Building the Kantorovich potential of three electrons on 10 sites of a square lattice

A finite lattice model has three electrons, at most one per site. The sites are A (0,0), B (1,0), C (2,0), D (0,1), E (1,1), F (2,1), G (0,2), H (1,2), J (2,2), K (1,3):

  A B C
  D E F
  G H J
    K

The Coulomb pair energy 100/r is rounded to w = 100, 71, 50, 45, 35, 33, 32 at squared distances r² = 1, 2, 4, 5, 8, 9, 10. The mean occupations are ρ = A 0.35, B 0.25, C 0.15, D 0.4, E 0.3, F 0.2, G 0.45, H 0.35, J 0.2, K 0.35. A plan is a mixture of configurations (lists of occupied sites) with these means, and V is the least mean repulsion of any plan. No quantum state with these occupations has less.

The pair energies are
    B   C   D   E   F   G   H   J   K
A 100  50 100  71  45  50  45  35  32
B     100  71 100  71  45  50  45  33
C          45  71 100  35  45  50  32
D             100  50 100  71  45  45
E                 100  71 100  71  50
F                      45  71 100  45
G                         100  50  71
H                             100 100
J                                  71

Given any potential u on the sites, call a configuration's repulsion minus its sum of u its net energy. If c is the lowest of the 120 net energies, averaging gives V ≥ c + Σ u_i ρ_i. Start from the Hartree potential Σ_{j≠i} w_ij ρ_j, rounded: u = A 159, B 181, C 155, D 194, E 219, F 179, G 174, H 208, J 173, K 147. The lowest is CDH, with c = 161 − 155 − 194 − 208 = −396, so V ≥ −396 + 540.4 = 144.4.

If every lowest configuration has at most k electrons in a set S, but ρ(S) > k, raising u on S by δ gains δ(ρ(S) − k), until a fuller configuration ties. Each step scans many sets for an S with a large gain. It lists the configurations that are lowest, then one that ties with them soonest and its present net energy. A site written twice counts double, and is raised by 2δ.
1. S = AEGK has ρ = 1.45 but gets none from CDH. AEK has 3 there, at 153 − 159 − 219 − 147 = −372, so δ = 24/3 = 8. Now u = (167, 181, 155, 194, 227, 179, 182, 208, 173, 155), c = −396, V ≥ 156.
2. S = GHK has ρ = 1.15 but gets 1 from AEK, BGJ, CDH. BGH has 2 there, at 195 − 181 − 182 − 208 = −376, so δ = 20. Now u = (167, 181, 155, 194, 227, 179, 202, 228, 173, 175), c = −416, V ≥ 159.
3. S = ADG has ρ = 1.2 but gets 1 from AEK, BGH, BGJ, CDH. AFG has 2 there, at 140 − 167 − 179 − 202 = −408, so δ = 8. Now u = (175, 181, 155, 202, 227, 179, 210, 228, 173, 175), c = −424, V ≥ 160.6.
4. S = DEFGHJK has ρ = 2.25 but gets 2 from AEK, AFG, BGH, BGJ, CDH. EGK has 3 there, at 192 − 227 − 210 − 175 = −420, so δ = 4. Now u = (175, 181, 155, 206, 231, 183, 214, 232, 177, 179), c = −432, V ≥ 161.6.
5. S = BDEF has ρ = 1.15 but gets 1 from AEK, AFG, BGH, BGJ, CDH, EGK. DFH has 2 there, at 192 − 206 − 183 − 232 = −429, so δ = 3. Now u = (175, 184, 155, 209, 234, 186, 214, 232, 177, 179), c = −435, V ≥ 162.05.
6. S = ADGHJK has ρ = 2.1 but gets 2 from AEK, AFG, BGH, BGJ, CDH, DFH, EGK. AGJ has 3 there, at 135 − 175 − 214 − 177 = −431, so δ = 4. Now u = (179, 184, 155, 213, 234, 186, 218, 236, 181, 183), c = −443, V ≥ 162.45.
7. S = ABDDEG has ρ = 2.15 but gets 2 from AEK, AFG, AGJ, BGH, BGJ, CDH, DFH, EGK. BDH has 3 there, at 192 − 184 − 213 − 236 = −441, so δ = 2. Now u = (181, 186, 155, 217, 236, 186, 220, 236, 181, 183), c = −447, V ≥ 162.75.
8. S = ABCDDEFGJK has ρ = 3.05 but gets at most 3 from AEK, AFG, AGJ, BDH, BGH, BGJ, CDH, DFH, EGK. DFK has 4 there, at 140 − 217 − 186 − 183 = −446, so δ = 1. Now u = (182, 187, 156, 219, 237, 187, 221, 236, 182, 184), c = −450, V ≥ 162.8.

The lowest configurations can now be mixed into ρ, and such a plan attains the bound:
probability | configuration | repulsion | sum of u
0.15 | AEK | 71 + 32 + 50 = 153 | 603
0.15 | BDH | 71 + 50 + 71 = 192 | 642
0.15 | CDH | 45 + 45 + 71 = 161 | 611
0.15 | EGK | 71 + 50 + 71 = 192 | 642
0.1 | AFG | 45 + 50 + 45 = 140 | 590
0.1 | AGJ | 50 + 35 + 50 = 135 | 585
0.1 | BGJ | 45 + 45 + 50 = 140 | 590
0.05 | DFH | 50 + 71 + 71 = 192 | 642
0.05 | DFK | 50 + 45 + 45 = 140 | 590
Hence V = 0.15·153 + 0.15·192 + 0.15·161 + 0.15·192 + 0.1·140 + 0.1·135 + 0.1·140 + 0.05·192 + 0.05·140 = 162.8, which is 107.47 below the mean field, Σ_{i<j} w_ij ρ_i ρ_j = 270.27. Relative to that 107.47, the gap was 17% initially, 3.5% after step 2, 1.1% after step 4, 0.33% after step 6 and 0.047% after step 7.

Since c doesn't depend on ρ, the same u is a tangent bound for every other density:
charge moved | tangent bound | exact | an optimal plan
0.1 from D to B | 162.8 − 0.1·32 = 159.6 | 159.7 | 0.25 AEK + 0.2 BGJ + 0.15 CDH + 0.1 AFG + 0.1 BGH + 0.05 BDH + 0.05 DFH + 0.05 DFK + 0.05 EGK
0.2 from D to H | 162.8 + 0.2·17 = 166.2 | 169.8 | 0.15 AFH + 0.15 BGJ + 0.15 CDH + 0.15 EGK + 0.1 AEK + 0.1 AHK + 0.1 BGH + 0.05 DFH + 0.05 EGJ
0.25 from A to B | 162.8 + 0.25·5 = 164.05 | 166.7 | 0.2 BGJ + 0.15 BDH + 0.15 DFK + 0.1 AEK + 0.1 BGH + 0.1 CEG + 0.05 BEK + 0.05 CDH + 0.05 DFH + 0.05 EGK
0.4 from D to E | 162.8 + 0.4·18 = 170 | 178.6 | 0.2 AFH + 0.2 EGJ + 0.15 AEK + 0.15 BEK + 0.1 BGH + 0.1 CEG + 0.05 CEH + 0.05 EGK